Raising a lower bound with T1 and T2 operators, a few at a time: the π electrons of thioacrolein with its C1–C2 bond stretched to 1.90 Å

Thioacrolein (C₃H₄S, SMILES C=CC=S, with its heavy atoms numbered from the left), with its C1–C2 bond stretched from 1.34 to 1.90 Å. Bond lengths in Å: C2–C3 1.43; C3–S 1.63. We keep 4 electrons in 4 localized RHF/6-31G* orbitals, and freeze the other 34. Filled in the mean field: 1 = π(C1–C2–C3), 2 = π(C3–S). Empty: 3 = π*(C2–C3–S), 4 = π*(C1–C2).

Let a_p and b_p remove an up and a down electron from orbital p, and E_pq = a_p†a_q + b_p†b_q. Then H = Σ h_pq E_pq + ½ Σ (pq|rs) (E_pq E_rs − δ_qr E_ps) is defined by these rounded integrals, with h_pq = h_qp and (pq|rs) = (qp|rs) = (rs|pq). Any others are set to zero. That can drop small repulsion integrals, apart from their mean field, which we add to h. With that and the rounding, this H is only a model of the active space. Energies are in millihartree.
h11 = −1153, h22 = −1159, h33 = −975, h44 = −904, h12 = −107, h13 = 32, h14 = 117, h23 = 64, h24 = −18, h34 = −24
(11|11) = 376, (11|22) = 218, (11|33) = 302, (11|44) = 358, (22|22) = 379, (22|33) = 349, (22|44) = 191, (33|33) = 444, (33|44) = 234, (44|44) = 437
(12|12) = 21, (13|13) = 55, (14|14) = 115, (23|23) = 85, (24|24) = 30, (34|34) = 25
(11|13) = 37, (11|14) = −44, (11|23) = −56, (11|24) = −27, (11|34) = −45, (22|12) = 31, (22|13) = −45, (22|14) = −31, (22|23) = 24, (22|24) = 46, (22|34) = 23, (33|12) = 52, (33|13) = −56, (33|14) = −70, (33|23) = −65, (33|24) = 24, (33|34) = −7, (44|12) = −31, (44|13) = 49, (44|14) = 48, (44|23) = −32, (44|24) = −57, (44|34) = −28
(12|13) = −24, (12|14) = −26, (12|23) = −20, (12|24) = 12, (13|14) = −13, (13|23) = 19, (13|24) = −10, (13|34) = −25, (14|23) = 10, (14|24) = −33, (14|34) = 33, (23|24) = 24, (23|34) = 17, (24|34) = 6

E₀ is the lowest energy of this finite-basis H for N↑ = 2 up and N↓ = 2 down electrons. Write u_p = a_p†a_p and d_p = b_p†b_p for the occupations. ⟨H⟩ is linear in the moments, the expectation values of normal-ordered products, which make up the reduced density matrices (RDMs). As H is real, we can take the state to be real, so that a product and its adjoint have the same moment. We also average every state over exchanging up and down, so that ⟨d1⟩ = ⟨u1⟩ and so on. Minimizing ⟨H⟩ over all values of the moments that meet a chosen set of necessary conditions is a semidefinite program, and gives a lower bound (the variational 2-RDM method, or bootstrap).

The N-representability conditions that we impose are:
- Sum rules: ⟨(N↑ − 2)X⟩ = ⟨(N↓ − 2)X⟩ = 0, where X is 1, a_p†a_q or b_p†b_q.
- The square O†O has ⟨O†O⟩ ≥ 0 for every real combination O of the operators in a chosen basis, so that their moment matrix ⟨A†B⟩ is positive semidefinite. It has a block for each way of changing N↑ and N↓, up to exchanging them: a†a (with b†b and 1), a†b, aa, ba, a†a†, a†b†, a and a†. Complete blocks give the P (pair), Q (hole pair) and G (particle–hole) conditions.

For a cubic operator O, the three-body terms cancel in the anticommutator {O†, O} = O†O + OO†, which we take as its square. So ⟨{O†, O}⟩ ≥ 0 is one more condition on the same moments (Erdahl). Cubic operators in the basis get blocks of their own, with entries ⟨{A†, B}⟩. The blocks are a†aa (with b†ba) and b†aa, which if complete give the T2 condition, and aaa and baa, which give T1. As in the T2′ condition, block a†aa can also take linear operators L′ and L″, through ⟨(O + L′)†(O + L′) + (O + L″)(O + L″)†⟩ ≥ 0.

This H is small enough to diagonalize, so we do that first. To make a trial state, we take the main kets of the exact lowest state, and optimize and round their amplitudes. This trial state, which we don't normalize, gives an upper bound. In its kets, pq creates the singlet pair a_p†b_q† + a_q†b_p†, and pp creates a_p†b_p†.
ψ = 500|11 22⟩ − 163|22 44⟩ − 87|12 44⟩ − 77|11 33⟩ − 56|11 34⟩ − 55|11 44⟩ − 53|11 24⟩ + 49|14 22⟩ + 43|13 24⟩ + 33|33 44⟩ − 29|11 23⟩ + 18|12 33⟩ − 18|22 33⟩ + 14|13 22⟩ + 12|14 23⟩ + 10|23 44⟩ + 9|24 33⟩ + 8|22 34⟩ − 6|14 33⟩ − 5|13 44⟩
Its energy is U ≈ −3117.403, and its correlation energy, counted from its first ket, is 78. The orbitals hold 1.74, 1.81, 0.09 and 0.35 electrons, each rounded separately. By the gap we mean U minus the lower bound, and by a gain or loss a rise or fall of the lower bound. We also use E₀ to judge our progress and decide when to stop.

We start with every linear and quadratic operator in the basis. The bound is then −3120.338.

At each step we look for single operators or small groups that would rule out the current minimizer, and shortlist them, mainly by cheap estimates that use ψ. We try each candidate by solving again, and keep the one that raises the bound most per operator. Those that we show or work through are picked afterwards: the winner, and a sample that favours large gains and violations. Choices are made before rounding, and ties or very near ties are broken arbitrarily. Gains, losses and computed bounds follow from the rounded gaps, so a very small gain or loss shows as zero. Moments, matrix entries, weights and other diagnostics are each rounded from unrounded values, so they can disagree in the last digits, or show as zero when small. Numbers are computed in floating point unless they are called proved. Proved bounds are rounded outwards, and the windows between them come from the printed numbers, as do percentages. By the minimizer we mean the optimal moments, taken near their analytic centre if they aren't unique.

The dual solution is a certificate: it writes ⟨H⟩ as the bound plus nonnegative terms, such as weighted squares. A term's slack is its value in ψ, so the slacks add up to the gap and show where the bound, or ψ, falls short. In a tight certificate, an operator's square can therefore have a large weight only if the operator nearly annihilates ψ. A certificate's split into squares isn't unique, so squares that we quote in different places can come from different splits.

Step 1. The gap is 2.935. We try 22 candidates, and show 6.
Terms with most slack, taking at most one from each block: the square of a2†b3 + 0.7 a1†b3 − 0.2 a3†b2 − 0.16 a1†b1 + … with weight 126 has 0.35; the square of u4 + d4 + 0.77 u1 − 1.86 + … with weight 91 has 0.30; the square of a1†b1† − 0.44 a1†b4† − 0.44 a4†b1† + 0.28 a2†b3† + … with weight 82 has 0.28.
Gains from some candidates: b2†a3a1, b2†a4a1 and b2†a3a2 → 0.267; b2†a3a1, b2†a4a1, b2†a3a2 and b3†a4a3 → 0.357; b2†a4a3, b3†a4a2, b4†a4a1 and b4†a4a2 → 0.440; b2†a4a3, b4†a4a1 and b4†a4a2 → 0.156; b2a2a1, b3a3a1, b4a3a1 and b4a3a2 → 0.440; b1a3a1, b4a3a1 and b3a4a1 → 0.022.
A larger group can help where its members can't. So when progress is slow, we may also add many of a block's operators at once, and repeatedly drop those that the certificate needs least. Of the groups along the way that are small enough for one step (never over 14) and keep over 15% of the gain that the pruning starts with, we take the one that gains most per operator. Blocks that are hardly violated or lack fewer than four operators are left out. A dash means that the operators added gain too little to be worth pruning, or that pruning left no such group. In block a†aa the pruning starts from only 64 of the missing operators.
block | lowest eigenvalue if complete | missing operators | gain from all | group left by pruning | its gain | per operator
a†aa | −0.018 | 96 | 2.925 | – | – | –
b†aa | −0.010 | 24 | 2.827 | b1†a4a1, b1†a3a2, b1†a4a2, b2†a4a1, b2†a3a2, b2†a4a2, b2†a4a3, b3†a2a1, b3†a4a1, b3†a4a2, b3†a4a3, b4†a4a1, b4†a4a2, b4†a4a3 | 2.196 | 0.157
baa | −0.010 | 24 | 2.827 | b2a2a1, b3a2a1, b4a2a1, b1a3a1, b2a3a1, b3a3a1, b4a3a1, b1a4a1, b2a4a1, b1a3a2, b2a3a2, b3a3a2, b4a3a2, b3a4a3 | 2.196 | 0.157
We keep b2a2a1, b3a2a1, b4a2a1, b1a3a1, b2a3a1, b3a3a1, b4a3a1, b1a4a1, b2a4a1, b1a3a2, b2a3a2, b3a3a2, b4a3a2 and b3a4a3.

If a square averages to −v at the minimizer, forcing it up to zero should raise the bound by about kv²/2, where k is its stiffness. A new operator often gains more than that, since it allows other squares too. One extra solve gives the stiffness of every square: 1/k = gᵀ(∇²Φ)⁻¹g, where g is the gradient of that average with respect to the independent moments, and Φ = −μ Σ log det is the interior-point solver's barrier, summed over the blocks and scalar inequalities, at the central path's point with μ = gap/200.

Step 2. The gap is 0.739. We try 19 candidates, and show 9.
Slack in each block or other part of the certificate, leaving out any that rounds to zero: a†a 0.30, a†b 0.12, ba 0.12, a†b† 0.09, baa 0.11.
Terms with most slack: the square of a2†b3 + 0.68 a1†b3 − 0.37 a1†b1 − 0.31 a1†b4 + … with weight 48 has 0.12; the square of a1†a4 + b1†b4 + 0.58 u4 − 0.92 + … with weight 52 has 0.09.
The minimizer has ⟨u2d4⟩ = 0.1274 (0.1293 in ψ) and ⟨u3⟩ = 0.0481 (0.0474 in ψ). For A = b2a4a3, B = b2a3a1, C = b3a3a1 and D = b3a4a3,
⟨{A†, A}⟩ = 1 − ⟨u2⟩ − ⟨u3⟩ − ⟨u4⟩ + ⟨u2d3⟩ + ⟨u2d4⟩ + ⟨u3u4⟩ = 0.0164
⟨{A†, B}⟩ = ⟨a1†a4⟩ − ⟨u3a1†a4⟩ − ⟨d2a1†a4⟩ = −0.0207, ⟨{B†, B}⟩ = 1 − ⟨u1⟩ − ⟨u2⟩ − ⟨u3⟩ + ⟨u1u3⟩ + ⟨u1d2⟩ + ⟨u2d3⟩ = 0.0266
⟨{A†, C}⟩ = −⟨a1†b3†b2a4⟩ = −0.0175, ⟨{B†, C}⟩ = −⟨a2†a3⟩ + ⟨d1a2†a3⟩ + ⟨d3a2†a3⟩ = 0.012, ⟨{C†, C}⟩ = 1 − ⟨u1⟩ − 2⟨u3⟩ + ⟨u1u3⟩ + ⟨u1d3⟩ + ⟨u3d3⟩ = 0.13
⟨{A†, D}⟩ = −⟨a2†a3⟩ + ⟨d3a2†a3⟩ + ⟨d4a2†a3⟩ = 0.050, ⟨{B†, D}⟩ = −⟨a1†b2†b3a4⟩ = −0.021, ⟨{C†, D}⟩ = ⟨a1†a4⟩ − ⟨u3a1†a4⟩ − ⟨d3a1†a4⟩ = 0.03, ⟨{D†, D}⟩ = 1 − 2⟨u3⟩ − ⟨u4⟩ + ⟨u3u4⟩ + ⟨u3d3⟩ + ⟨u3d4⟩ = 0.79
So O = A + 0.7B + 0.1C − 0.05D has ⟨{O†, O}⟩ = −0.0019, against 0.00075 in ψ.
Adding b2a4a3 would give the enlarged matrix the lowest eigenvalue −0.0027, whose eigenvector's square has stiffness 36000, which suggests a gain of 0.13. It gains 0.134.
Other candidates:
add | lowest eigenvector of the enlarged matrix | eigenvalue −v | eigenvector's square in ψ | k | kv²/2 | gain
b1†a4a2, b2†a2a1, b2†a4a2 | 0.7 b2†a4a2 − 0.7 b2†a2a1 + 0.1 b1†a4a2 | −0.00066 | 0.0013 | 17000 | 0.004 | 0.005
b2†a2a1, b2†a3a2, b2†a4a2 | 0.8 b2†a2a1 − 0.6 b2†a4a2 + 0.09 b2†a3a2 | −0.00015 | 0.0019 | 15000 | <0.001 | 0.000
b1a2a1 | 0.5 b2a4a1 + 0.5 b4a2a1 − 0.4 b1a3a1 − 0.1 b1a2a1 + … | −0.0017 | 0.00009 | 53000 | 0.077 | 0.184
b3a4a1 | 0.6 b3a4a1 + 0.5 b4a3a1 − 0.4 b2a4a1 − 0.3 b3a2a1 + … | −0.0034 | 0.00061 | 25000 | 0.14 | 0.163
b4a4a1 | 0.5 b4a4a1 − 0.5 b4a2a1 − 0.4 b2a4a1 + 0.4 b1a3a1 + … | −0.0019 | 0.00006 | 76000 | 0.14 | 0.218
b1a4a2 | 0.5 b3a2a1 − 0.5 b1a3a2 + 0.4 b1a4a2 + 0.3 b4a3a2 + … | −0.0012 | 0.00010 | 93000 | 0.067 | 0.130
b2a4a2 | 0.6 b3a2a1 − 0.4 b1a3a2 − 0.4 b2a4a1 + 0.3 b2a4a2 + … | −0.0015 | 0.00019 | 75000 | 0.084 | 0.176
b4a4a2 | 0.5 b4a2a1 + 0.5 b2a4a1 − 0.4 b1a3a1 − 0.3 b4a4a2 + … | −0.0022 | 0.00028 | 39000 | 0.094 | 0.172
We keep b4a4a1, which takes three electrons from π(C1–C2–C3) and π*(C1–C2). The new certificate has b4a4a1 in the square of b3a3a2 + 0.98 b2a3a2 − 0.87 b1a3a1 − 0.76 b4a4a1 + 0.73 b2a4a1 + …, with weight 73, and its cross terms with b4a4a1 supply −81 of the coefficient −108 of ⟨d1a2†a4⟩ in ⟨H⟩.

Step 3. The gap is 0.521. We try 14 candidates.
As a check, we then solve for each operator not yet in block baa, with these gains: b1a2a1 → 0.045; b3a4a1 → 0.109; b1a4a2 → 0.070; b2a4a2 → 0.071; b3a4a2 → 0.026; b4a4a2 → 0.028; b1a4a3 → 0.062; b2a4a3 → 0.063; b4a4a3 → 0.039.
The best of these is also the best of our candidates. We keep b3a4a1, which takes three electrons from π(C1–C2–C3), π*(C2–C3–S) and π*(C1–C2). To see why b3a4a1 and b2a2a1 go together, note that b3a4a1|11 34⟩ = b2a2a1|11 22⟩. These kets have amplitudes −56 and 500 in ψ, so they cancel in b3a4a1 + 0.11 b2a2a1. Its square averages to 0.012 in ψ, against 0.022 for b3a4a1 alone. The new certificate has b3a4a1 in the square of b3a3a2 + 0.76 b4a3a2 + 0.63 b3a4a1 − 0.61 b1a3a2 + …, with weight 47.

Step 4. The gap is 0.412. We try 10 candidates, and show 6.
Slack by part: a†a 0.151, a†b 0.080, ba 0.031, a†b† 0.078, baa 0.072.
add | eigenvector | −v | in ψ | k | kv²/2 | gain
b1a2a1 | 0.4 b4a2a1 + 0.4 b4a4a1 + 0.4 b2a4a1 − 0.1 b1a2a1 + … | −0.0010 | 0.00006 | 68000 | 0.034 | 0.042
b2a4a2 | 0.7 b3a2a1 − 0.4 b2a3a1 + 0.3 b2a4a2 − 0.3 b1a3a2 + … | −0.0011 | 0.00007 | 53000 | 0.032 | 0.084
b3a4a2 | 0.6 b3a4a1 + 0.5 b3a4a2 + 0.4 b3a2a1 − 0.3 b4a2a1 + … | −0.0010 | 0.00006 | 83000 | 0.042 | 0.092
b4a4a2 | 0.6 b4a3a1 + 0.4 b4a4a1 − 0.4 b4a4a2 − 0.3 b1a3a1 + … | −0.00070 | 0.000062 | 88000 | 0.022 | 0.035
b2a4a3 | 0.5 b2a4a3 − 0.4 b2a4a1 + 0.4 b1a3a2 + 0.3 b3a4a1 + … | −0.00075 | 0.00016 | 230000 | 0.065 | 0.062
b4a4a3 | 0.5 b1a4a1 + 0.4 b2a3a1 + 0.4 b4a3a1 + 0.2 b4a4a3 + … | −0.00071 | 0.00014 | 260000 | 0.066 | 0.079
We keep b3a4a2, which takes three electrons from π(C3–S), π*(C2–C3–S) and π*(C1–C2). The new certificate has b3a4a2 in the square of b3a4a1 + 0.82 b3a4a2 + 0.45 b1a4a1 − 0.35 b4a2a1 + …, with weight 87, and its cross terms with b3a4a2 supply −142 of the coefficient −428 of ⟨a1†a2⟩ in ⟨H⟩.

Step 5. The gap is 0.320. We try 11 candidates, and show 7.
Terms with most slack: the square of a2†b3 + 0.85 a1†b3 − 0.42 a1†b4 − 0.27 a1†b1 + … with weight 29 has 0.07; the square of a1†a4 + b1†b4 − 0.99 a1†a3 − 0.99 b1†b3 + … with weight 27 has 0.05.
add | eigenvector | −v | in ψ | k | kv²/2 | gain
b1a2a1 | 0.5 b4a4a1 + 0.5 b4a3a1 + 0.4 b4a2a1 − 0.2 b1a2a1 + … | −0.00085 | 0.000025 | 44000 | 0.016 | 0.029
b1a2a1, b1a4a3, b2a4a3 | 0.5 b4a3a1 − 0.5 b2a4a3 − 0.3 b1a4a3 + 0.3 b4a4a1 + … | −0.0014 | 0.00002 | 88000 | 0.086 | 0.136
b1a4a2 | 0.5 b3a2a1 + 0.4 b1a4a2 − 0.4 b1a3a2 − 0.3 b1a3a1 + … | −0.00062 | 0.000039 | 140000 | 0.027 | 0.065
b2a4a2 | 0.7 b3a2a1 − 0.3 b2a3a1 + 0.3 b2a4a2 − 0.3 b1a3a2 + … | −0.00079 | 0.000037 | 87000 | 0.027 | 0.057
b2a4a2, b2a4a3, b4a4a3 | 0.5 b2a4a3 − 0.3 b4a3a2 − 0.3 b2a3a1 − 0.3 b4a3a1 + … | −0.0015 | 0.00003 | 42000 | 0.047 | 0.142
b4a4a2 | 0.5 b4a3a1 − 0.4 b4a4a2 + 0.4 b4a4a1 + 0.4 b4a2a1 + … | −0.00044 | 0.000043 | 94000 | 0.009 | 0.019
b2a4a3 | 0.6 b2a4a3 + 0.4 b2a3a1 − 0.3 b4a3a1 − 0.3 b3a2a1 + … | −0.00076 | 0.000062 | 140000 | 0.040 | 0.056
We keep b1a4a2, which takes three electrons from π(C1–C2–C3), π(C3–S) and π*(C1–C2). The new certificate has b1a4a2 in the square of b3a2a1 + 0.94 b3a3a2 + 0.48 b2a3a2 − 0.43 b1a3a2 + 0.29 b1a4a2 + …, with weight 134, and its cross terms with b1a4a2 supply −34 of the coefficient −180 of ⟨d1a3†a4⟩ in ⟨H⟩.

Step 6. The gap is 0.255. We try 10 candidates, and show 7.
Slack by part: a†a 0.095, a†b 0.068, ba 0.027, a†b† 0.040, baa 0.025.
add | eigenvector | −v | in ψ | k | kv²/2 | gain
b1a2a1 | 0.4 b4a3a1 + 0.4 b4a2a1 + 0.4 b3a4a2 − 0.2 b1a2a1 + … | −0.00081 | 0.000035 | 74000 | 0.024 | 0.033
b1a2a1, b2a4a3, b4a4a3 | 0.5 b2a4a3 − 0.4 b4a3a2 − 0.3 b4a3a1 − 0.3 b4a2a1 + … | −0.0013 | 0.00002 | 74000 | 0.063 | 0.093
b2a4a2 | 0.4 b3a4a2 + 0.4 b3a4a1 + 0.4 b3a3a2 + 0.3 b2a4a2 + … | −0.00020 | 0.000007 | 450000 | 0.009 | 0.017
b4a4a2 | 0.5 b4a2a1 − 0.4 b4a4a2 + 0.4 b4a3a1 + 0.4 b2a4a1 + … | −0.00017 | 0.000083 | 98000 | 0.001 | 0.003
b2a4a3 | 0.6 b2a4a3 − 0.4 b4a3a1 − 0.3 b4a3a2 − 0.3 b3a3a2 + … | −0.00064 | 0.000038 | 110000 | 0.023 | 0.035
b2a4a3, b4a4a3 | 0.6 b2a4a3 − 0.4 b4a3a2 − 0.3 b1a4a1 − 0.3 b4a3a1 + … | −0.0010 | 0.00003 | 88000 | 0.044 | 0.083
b4a4a3 | 0.5 b1a4a1 + 0.4 b2a3a1 + 0.4 b3a4a1 + 0.2 b4a4a3 + … | −0.00060 | 0.000019 | 150000 | 0.027 | 0.041
We keep b2a4a3 and b4a4a3. Note that (b1a3a2)†|12 44⟩ = (b4a4a3)†|11 22⟩. These kets have amplitudes −87 and 500 in ψ, so they cancel in the adjoint of b1a3a2 + 0.17 b4a4a3. Its square averages to 0.013 in ψ, against 0.036 for b1a3a2 alone.

Step 7. The gap is 0.172. We try 4 candidates.
Terms with most slack: the square of a2†b3 + 0.87 a1†b3 − 0.49 a1†b4 + 0.23 a4†b1 + … with weight 17 has 0.043; the square of a2†a3 − b2†b3 + 0.85 a1†a3 − 0.85 b1†b3 + … with weight 7.9 has 0.038.
add | eigenvector | −v | in ψ | k | kv²/2 | gain
b1a2a1 | 0.4 b2a4a1 − 0.4 b3a3a1 + 0.3 b2a3a1 − 0.1 b1a2a1 + … | −0.00019 | 0.000040 | 310000 | 0.006 | 0.010
b2a4a2 | 0.5 b2a3a2 + 0.4 b2a4a2 − 0.4 b4a4a1 + 0.4 b3a2a1 + … | −0.00026 | 0.000020 | 240000 | 0.008 | 0.024
b4a4a2 | 0.6 b4a4a1 − 0.4 b4a4a2 − 0.4 b2a4a3 + 0.3 b3a2a1 + … | −0.00020 | 0.000010 | 230000 | 0.005 | 0.011
b1a4a3 | 0.6 b1a4a3 − 0.6 b4a3a1 − 0.2 b2a4a1 + 0.2 b1a3a1 + … | −0.00040 | 0.000021 | 400000 | 0.032 | 0.043
We keep b1a4a3, which takes three electrons from π(C1–C2–C3), π*(C2–C3–S) and π*(C1–C2).

With 21 operators added, the bound is −3117.532 and the gap is 0.129. We stop here, because little is left to gain in this way.

To judge what completing one block would gain, we can add up kv²/2 over the negative eigenvectors that it would have at the last minimizer:
block | lowest eigenvalue | Σ kv²/2 | gain
a†aa | −0.0018 | 0.43 | 0.120
b†aa | −0.00020 | 0.011 | 0.021
aaa | 0 | 0 | 0.000
baa | −0.00020 | 0.011 | 0.021
Completing every cubic block would leave a gap of 0.009.

To see which of the first 6 choices still matter, we take each out of the final basis in turn:
operators | gain when added | loss if removed now
b2a2a1, b3a2a1, b4a2a1, b1a3a1, b2a3a1, b3a3a1, b4a3a1, b1a4a1, b2a4a1, b1a3a2, b2a3a2, b3a3a2, b4a3a2, b3a4a3 | 2.196 | 2.705
b4a4a1 | 0.218 | 0.025
b3a4a1 | 0.109 | 0.068
b3a4a2 | 0.092 | 0.006
b1a4a2 | 0.065 | 0.017
b2a4a3, b4a4a3 | 0.083 | 0.095

The sum-of-squares certificate for the conditions that we chose, rounded to rational numbers and verified in exact arithmetic, proves E₀ ≥ −3117.532. These are some of its main squares:
weight | operator | slack
257 | b3a2a1 + 0.26 b2a3a1 + 0.24 b1a4a2 − 0.23 b4a2a1 + … | 0.005
182 | b4a3a1 − 0.51 b3a3a2 − 0.47 b1a4a3 − 0.34 b3a3a1 + … | 0.002
131 | b3a3a2 − 0.73 b1a3a2 + 0.45 b1a4a2 + 0.42 b3a3a1 + … | 0.001
119 | b2a3a2 + 0.8 b3a4a1 + 0.67 b1a4a1 − 0.47 b2a4a1 + … | 0.005
46 | b2a4a3 − 0.76 b3a4a2 − 0.63 b1a4a1 − 0.5 b3a4a1 + … | 0.001
30 | b4a3a2 + 0.64 b1a4a1 − 0.58 b2a4a1 + 0.51 b1a4a3 + … | 0.001
Note that (b3a3a2)†|12 44⟩ = −(b3a3a1)†|22 44⟩. These kets have amplitudes −87 and −163 in ψ, so they cancel in the adjoint of b3a3a2 + 0.53 b3a3a1. Its square averages to 0.0044 in ψ, against 0.043 for b3a3a2 alone.

With the trial state, we have proved −3117.532 ≤ E₀ ≤ −3117.402, a window of 0.130, or 0.17% of ψ's correlation energy. Our earlier diagonalization gave E₀ ≈ −3117.412, so the lower bound is off by 0.120 and the upper by 0.010.